SU(4) electrons at fillings 1/3, 4/5 and 11/10 of the n = 1 Landau level, in a square quantum well

Electrons with four degenerate flavours on the infinite plane are confined to the n = 1 Landau level, with ν particles per flux quantum. Lengths are in magnetic lengths ℓ, and energies in e²/ℓ. The heights z and z′ are averaged over the lowest subband of a well of width 6, with density ∝ sin²(πz/6). The pair potential is v(r) = ⟨1/√(r² + (z − z′)²)⟩, with transform v̂(k) = (2π/k)⟨exp(−k|z − z′|)⟩. The level's form factor is F = 1 − (1/2)x, with x = k². We bound ε, the least interaction energy per particle less the uniform mean field, over all flavour states, in this projected model.

Bounds are rounded outwards: lower ones and their terms down, and upper ones (the trial states' energies) up. Gaps and percentages come from the printed numbers.

The guiding centres Rⱼ have a structure factor s = ⟨|Σⱼ exp(ik·Rⱼ)|²⟩/N ≥ 0, averaged over angles and without the mean density's peak. Write x = k² and [f] = ∫s f exp(−x/2) dx. A particle has on average aₘ = 2ν − 2(−1)ᵐ + [Lₘ] ≥ 0 partners of relative angular momentum m, with Laguerre's Lₘ(x). Swapping a pair's flavours gives −(−1)ᵐ, so the SU(4) generators' structure factor, also nonnegative, has moments [Lₘ]′ = 15/2 − (5/4)aₘ for even m and −15/2 + (3/4)aₘ for odd m. With U = (1 − (1/2)x)² v̂/(4π), ε = ε₀ + [U]/2, where ε₀ = −½∫U exp(−x/2) dx = −0.25201, rounded down. Since s ≥ 0, any W ≤ U has [W] ≤ [U], and any Y ≥ 0 has [Y] ≥ 0. A certificate is a W whose moment the constraints bound from below. Interval arithmetic proves each inequality for all x > 0.

ν = 1/3.
W = 0.018675L₀ + 0.0177L₂ + 0.0042L₃ = 0.040575 − 0.048x + 0.0303x²/2 − 0.0042x³/6 ≤ U
Y = 0.0001L₀ ≥ 0

x | 0.5 | 1 | 2.1 | 4 | 8.6 | 15
U | 0.1963 | 0.0497 | 0.0003 | 0.0579 | 0.3045 | 0.6881
W | 0.0203 | 0.0070 | 0.0001 | 0.0462 | 0.3030 | 0.3668
Y | 0.0001 | 0.0001 | 0.0001 | 0.0001 | 0.0001 | 0.0001

So [W] − [Y]′ = 0.0636 − 0.08115ν + 0.0188a₀ + 0.0177a₂ + 0.0042a₃, and ε ≥ −0.25201 + 0.01827 = −0.23374.

ν = 4/5.
W = 0.0087575L₀ + 0.00891L₂ + 0.00019L₅ = 0.0178575 − 0.01877x + 0.01081x²/2 − 0.0019x³/6 + 0.00095x⁴/24 − 0.00019x⁵/120 ≤ U
Y = 0.00001L₀ ≥ 0

x | 0.5 | 1 | 2 | 2.1 | 4 | 8.7 | 15.2
U | 0.1963 | 0.0497 | 0 | 0.0003 | 0.0579 | 0.3103 | 0.7003
W | 0.0098 | 0.0042 | −0.00001 | 0.00005 | 0.0175 | 0.2030 | 0.6975
Y | 0.00001 | 0.00001 | 0.00001 | 0.00001 | 0.00001 | 0.00001 | 0.00001

So [W] − [Y]′ = 0.03488 − 0.035715ν + 0.00877a₀ + 0.00891a₂ + 0.00019a₅, and ε ≥ −0.25201 + 0.00315 = −0.24886.

ν = 11/10. No short certificate was found that gains much.

Upper bounds come from Hartree–Fock states with full flavours and one partly filled. Uniform occupation f of a flavour gives its particles fε₀.

State | ν = 1/3 | ν = 4/5 | ν = 11/10
uniform occupation | −0.0840 | −0.2016 | −0.2313
stripes | −0.2015 (period 5.2) | −0.2342 (period 5.7) | −0.2426 (period 7.2)
triangular Wigner crystal | −0.2117 | −0.2403 (of holes) | −0.2452
triangular crystal of 2-particle bubbles | −0.2091 | −0.2328 (of holes) | −0.2389
triangular crystal of 3-particle bubbles | −0.1913 | – | –

Optimized lower bounds follow, first from the pair constraints up to a given m, and last with one group of them left out.

Constraints | ν = 1/3 | ν = 4/5 | ν = 11/10 | Time
s ≥ 0 alone | −0.2521 | −0.2521 | −0.2521 | –
m ≤ 1 | −0.2521 | −0.2521 | −0.2521 | 0.04 s
m ≤ 3 | −0.2332 | −0.2494 | −0.2521 | 0.06 s
m ≤ 5 | −0.2328 | −0.2488 | −0.2521 | 0.1 s
m ≤ 7 | −0.2327 | −0.2488 | −0.2521 | 0.1 s
m ≤ 11 | −0.2326 | −0.2488 | −0.2521 | 0.1 s
m ≤ 15 | −0.2326 | −0.2488 | −0.2521 | 0.2 s
m ≤ 19 | −0.2326 | −0.2488 | −0.2521 | 0.2 s
m ≤ 18 without aₘ ≥ 0 | −0.2521 | −0.2521 | −0.2521 | –
m ≤ 19 without the flavour channel | −0.2326 | −0.2488 | −0.2521 | –

With gaps relative to the best trial energy:
At ν = 1/3, −0.2326 ≤ ε ≤ −0.2117 (9.9%); at maximal polarization, the pair constraints of the one partly filled flavour give ε ≥ −0.2324.
At ν = 4/5, −0.2488 ≤ ε ≤ −0.2403 (3.5%); at maximal polarization, the pair constraints of the one partly filled flavour give ε ≥ −0.2438.
At ν = 11/10, −0.2521 ≤ ε ≤ −0.2452 (2.8%); at maximal polarization, the pair constraints of the one partly filled flavour give ε ≥ −0.2458.

The first amplitudes at the relaxations' optima are uncertified, and 0 means under 0.0005. They're left out for ν = 11/10.

m | 0 | 1 | 2 | 3 | 4 | 5 | 6 | 7
pseudopotential Vₘ | 0.420 | 0.342 | 0.318 | 0.269 | 0.238 | 0.215 | 0.198 | 0.184
ν = 1/3: aₘ with pair constraints | 0 | 0.22 | 0 | 0 | 0 | 2.80 | 3.58 | 0
in the best trial state | 0 | 0.28 | 0 | 1.40 | 0 | 2.08 | 0 | 1.52
ν = 4/5: aₘ with pair constraints | 0 | 3.07 | 0 | 0.93 | 4.29 | 0 | 0 | 4.83
in the best trial state | 0 | 3.00 | 0 | 3.04 | 0 | 3.18 | 0 | 3.35